Consistent marginals for a spin-1 Heisenberg strip with three sites, one triangle and seven squares per cell

Each cell n ∈ ℤ has spins aₙ, bₙ and cₙ of length 1 (ħ = 1), and

H = Σₙ [−aₙ·bₙ − bₙ·cₙ − aₙ·cₙ − aₙ·aₙ₊₁ − cₙ·cₙ₊₁ + 1.5 bₙ·bₙ₊₁ − cₙ·aₙ₊₂].

Bound the ground-state energy per cell, e, by requiring a cluster's density matrix to look translation invariant.

Gaps and percentages come from the printed, rounded numbers.

On the consecutive sites b₁, c₁, a₂, b₂, c₂, a₃ (written b₁…a₃), sharing each term equally among its copies gives

K = −a₂·b₂ − (1/2) (b₁·c₁ + b₂·c₂) − a₂·c₂ − a₂·a₃ − c₁·c₂ + (3/2) b₁·b₂ − c₁·a₃,

whose translates add up to H. The lowest sectors of K begin at −6.152 for total spin 3 (29 multiplets), −7.5784 for 4 (15) and −6.711 for 5 (5). So e ≥ −7.579 (bounds are verified and rounded outwards). Averaged over translations, the true state has the same reduced density matrix (marginal) on b₁c₁a₂ and b₂c₂a₃, and minimizing ⟨K⟩ under that condition raises the bound to −7.236. To see what matters, each row below requires one more operator to have the same mean on all its copies in the cluster. Each was picked for its gain and simplicity, from up to 13 tried at that step.

operator | copies' means in the previous optimal density matrix | e ≥ | part of the full gain so far
bₙ·aₙ₊₁ | −0.87, 0.57 | −7.236 | 100%

The multipliers of these conditions add terms that cancel between translates. Rounded, they give the certificate

K′ = −a₂·b₂ − 0.5 b₁·c₁ − 0.5 b₂·c₂ − a₂·c₂ − a₂·a₃ − c₁·c₂ + 1.5 b₁·b₂ − c₁·a₃ − 0.5 b₁·a₂ + 0.5 b₂·a₃.

The lowest sectors of K′ begin at −5.920 for total spin 3, −7.251 for 4 and −6.615 for 5. So e ≥ −7.251. The last row's −7.236 uses the multipliers before rounding, in a separate certificate.

Matrix-product states of bond dimension χ give e ≤ −6.429 (χ = 2), −6.473 (χ = 4), −6.489 (χ = 8), −6.491 (χ = 16) and −6.492 (χ = 32). The best product state found has −6.041, so the correlation energy is about 0.451. The table's three lower bounds impose no condition, equal means for the terms of H, and equal marginals. The gap from the third to −6.492 is given relative to the correlation energy.

best cluster tried of each length | states | no condition | terms of H | marginals | gap | time
b₁…a₃ | 729 | −7.579 | −7.395 | −7.236 | 165% | 0.2 s
b₁…b₃ | 2187 | −6.795 | −6.731 | −6.695 | 45% | 0.3 s
a₁…b₃ | 6561 | −6.920 | −6.731 | −6.688 | 43% | 5 s

Hence −6.688 ≤ e ≤ −6.492. The lower bound comes from the marginals on a₁…b₃, by a separate certificate that is not printed. On a₁…b₃, operators outside H close 18% of the gap left at −6.731.

uncertified mean | optimum on 6 spins | on 8 | trial state
aₙ·bₙ | 0.257 | 0.446 | 0.415
bₙ·cₙ | 0.257 | 0.450 | 0.415
aₙ·cₙ | 1.000 | 1.000 | 1.000
aₙ·aₙ₊₁ | 0.921 | 0.933 | 0.920
cₙ·cₙ₊₁ | 0.921 | 0.930 | 0.920
bₙ·bₙ₊₁ | −1.918 | −1.286 | −1.219
cₙ·aₙ₊₂ | 1.000 | 0.998 | 0.993
bₙ·aₙ₊₁ | −0.199 | 0.061 | 0.005

The optimum has entropy 3.17 bits on b₁…a₃ but 3.90 on b₁c₁a₂, a drop that no translation-invariant state can have. On a₁…b₃ the drop is 0.20 bits.

With coefficient g on O = aₙ·bₙ + bₙ·cₙ + aₙ·cₙ + aₙ·aₙ₊₁ + cₙ·cₙ₊₁ + cₙ·aₙ₊₂, equal marginals within a₁…b₃ and freshly optimized trial states with χ ≤ 16 give:

g | e ≥ | e ≤ | product state | gap | ⟨O⟩ at the optimum | in the trial state
−0.25 | −3.296 | −3.140 | −2.582 | 28% | 4.289 | 4.253
−0.5 | −4.388 | −4.221 | −3.700 | 32% | 4.444 | 4.407
−1 | −6.688 | −6.491 | −6.041 | 44% | 4.758 | 4.664
−1.5 | −9.115 | −8.880 | −8.511 | 64% | 4.884 | 4.891
−2 | −11.562 | −11.382 | −11.100 | 64% | 4.913 | 5.118